A two-dimensional donor with Rashba coupling, in a Zeeman field

In effective atomic units, H = ½p² + (σ_xp_y − σ_yp_x) − σ_z − 1/r, with Pauli matrices σ. Enclose E, the lowest level with J_z = L_z + σ_z/2 = −1/2, in the 2D continuum.

Bounds, including intermediate ones, are rounded outwards (lower ones down, upper ones up), and each ε up to which W ≥ 0 is proved is rounded down. Gaps and percentages come from the printed numbers.

Without the attraction, H₀ has the lowest band ½p² − √(p_y² + p_x² + 1²). At its minimum the spin lies along the field, and the energy is E₀ = −1.

Absorbing the coupling into a matrix gauge field costs at most (1 + 1)/2, so the diamagnetic inequality gives E ≥ −2 − 1 − 1 = −4. Giving 0.335p² to the attraction puts its lowest level in this sector, n = 1/2, at −2/0.67. Then the band of H₀ − 0.335p² starts at −1²/0.66 − 0.33·1²/2 ≥ −1.681. Together, E ≥ −4.667. From above, the trial function e^(−λr) with n, m, spin = 1/2, 0, ↓ has ⟨H⟩ = 0.5λ² − 2λ + 1, and λ = 2 gives E ≤ −1.

To prove E ≥ ε, show that H − ε has no negative eigenvalue. For a share t of the kinetic energy, write H − ε = [t(p² + λ²)/2 − 1/r] + W. The bracket is diagonal in the Sturmians, which are Coulomb functions with the common exponent λ and ⟨1/r⟩ = 1. Its entries are tλn − 1, with n = radial nodes + |m| + ½, so only the first few are negative. If W ≥ 0, then W ≥ WP(PWP)⁻¹PW for any projector P (Aronszajn), and with P on a few Sturmians that leaves a finite matrix. For one function φ, with w = ⟨s, Wφ⟩ on each Sturmian s, the determinant changes sign, so that one negative eigenvalue is lifted, if ⟨φ, Wφ⟩ + Σw²/(tλn − 1) < 0. Sturmians left out of a table have w = 0.

Take t = 0.542, λ = 2.2 and ε = −2.65. Then the band of H₀ − 0.271p² starts at −1²/0.916 − 0.458·1²/2 ≥ −1.32071. That is at least ε + tλ²/2 = −1.33836, so W ≥ 0. For the single Sturmian φ with n, m, spin = 1/2, 0, ↓,
  Wφ = [0.5038/r + 0.23 + (σ_xp_y − σ_yp_x) − σ_z]φ.
The table has each operator's element between s and φ at λ = 1. By scaling, w is their sum with the weights 0.23/2.2 ≈ 0.10455, 1 and −1/2.2 ≈ −0.45455, plus 0.5038 for s = φ.
s (n, m, spin) | overlap | σ_xp_y − σ_yp_x | σ_z | w | tλn − 1 | w²/(tλn − 1)
1/2, 0, ↓ | 1/2 | 0 | −1/2 | 0.78335 | −0.4038 | −1.5197
3/2, 0, ↓ | −1/2 | 0 | 1/2 | −0.27955 | 0.7886 | 0.099097
3/2, −1, ↑ | 0 | −√2/2 | 0 | −0.70711 | 0.7886 | 0.63404
The last column and ⟨φ, Wφ⟩ = 0.78335 add up to −0.0032 < 0. That lifts the bracket's only negative entry, so E ≥ −2.65.

A mixture φ = Σ c·s does better, at t = 0.55, λ = 2 and ε = −2.48. Then the band of H₀ − 0.275p² starts at −1²/0.9 − 0.45·1²/2 = −481/360. That covers ε + tλ²/2 = −1.38. With ⟨X⟩ for ⟨s, Xφ⟩ at λ = 2,
  w = ⟨s, Wφ⟩ = 0.9·n·c + 0.48⟨1⟩ + ⟨σ_xp_y − σ_yp_x⟩ − ⟨σ_z⟩.
s (n, m, spin) | c | ⟨1⟩ | ⟨σ_xp_y − σ_yp_x⟩ | ⟨σ_z⟩ | w | tλn − 1 | w²/(tλn − 1)
1/2, 0, ↓ | 20 | 4.5000 | −6.3640 | −4.5000 | 9.2960 | −0.45 | −192.03
3/2, 0, ↓ | 2 | −3.0000 | 0 | 3.0000 | −1.7400 | 0.65 | 4.6578
3/2, −1, ↑ | 9 | 6.75000 | −14.8492 | 6.75000 | −6.2092 | 0.65 | 59.314
5/2, 0, ↓ | −1 | −2.25000 | 6.36396 | 2.25000 | 0.78396 | 1.75 | 0.351
5/2, −1, ↑ | 0 | −3.89711 | −2.44949 | −3.89711 | −0.42299 | 1.75 | 0.102
7/2, 0, ↓ | 0 | 0.75000 | 0 | −0.75000 | 1.1100 | 2.85 | 0.432
7/2, −1, ↑ | 0 | 0 | 1.7321 | 0 | 1.7321 | 2.85 | 1.05
Here Σ cw = 125.8 and the last column sums to −126.1. Their total is negative, so E ≥ −2.48.

Now P takes all Sturmians with n ≤ N. The upper bound is Rayleigh–Ritz's in the same shells, with its own λ, and both are checked in interval arithmetic.
N | functions | λ | t | lower | upper | gap/binding | seconds, given λ
1/2 | 1 | 2.2 | 0.543 | −2.64 | −1.0 | 1.1 | 0.009
3/2 | 3 | 1.8 | 0.61 | −2.487 | −2.436 | 0.035 | 0.008
5/2 | 5 | 2.2 | 0.5 | −2.46977 | −2.4663 | 0.0024 | 0.008
9/2 | 9 | 2.2 | 0.5 | −2.4689742 | −2.468960 | 9.7e-6 | 0.008
13/2 | 13 | 2.2 | 0.5 | −2.468971051 | −2.468971009 | 2.9e-8 | 0.009
The binding energy obeys 1.468971009 ≤ E₀ − E ≤ 1.468971051, and relative gaps use its lower end. The earlier lower bounds fall short of the best upper one by 104% (diamagnetic inequality), 150% (shared kinetic energy), 12% (one-function projection) and 0.75% (mixture).

Perturbation theory from −2 adds 1 at first order, and −1 (|m| = 1) at second order. Its total, −2.000, is above the best upper bound by 32% of the binding energy.

At N = 5/2 and λ = 2.2, a small t leaves more Sturmians with tλn < 1, and a large t makes W ≥ 0 fail sooner:
t | 1/(tλ) | W ≥ 0 is proved up to ε = | lower
0.05 | 9.09 | −1.123 | none found
0.1 | 4.55 | −1.248 | none found
0.3 | 1.52 | −1.791 | −2.4757
0.5 | 0.909 | −2.460 | −2.46977
0.75 | 0.606 | −3.940 | −3.95

The best Ritz function's moments (uncertified), with the first trial's in brackets, are ⟨1/r⟩ ≈ 3.36 (4.00), ⟨r⟩ ≈ 0.621 (0.500), ⟨σ_xp_y − σ_yp_x⟩ ≈ −1.89 (0) and ⟨σ_z⟩ ≈ −0.155 (−1.00). The weights of abs(m) = 0 and 1 are 0.5774 and 0.4226.

Other levels, bounded the same way:
sector | level | lower | upper | level − E ≥ | ≤
J_z = 1/2 | 1 | −3.6057 | −3.6056 | −1.1368 | −1.1366
J_z = 3/2 | 1 | −1.5387 | −1.5386 | 0.9302 | 0.9304
J_z = −3/2 | 1 | −1.3425 | −1.3424 | 1.1264 | 1.1266

The sector's lowest level of H + gσ_z is concave in g, and its slope is the mean ⟨σ_z⟩. So the chords between lower bounds at ±g and E ≤ −2.468971009 enclose that mean.
g | lower at g | lower at −g | mean ≥ | ≤
0.3 | −2.542664041 | −2.452739362 | −0.25 | −0.05
0.03 | −2.473901378 | −2.464618030 | −0.165 | −0.145
0.003 | −2.469438254 | −2.468509622 | −0.1558 | −0.1537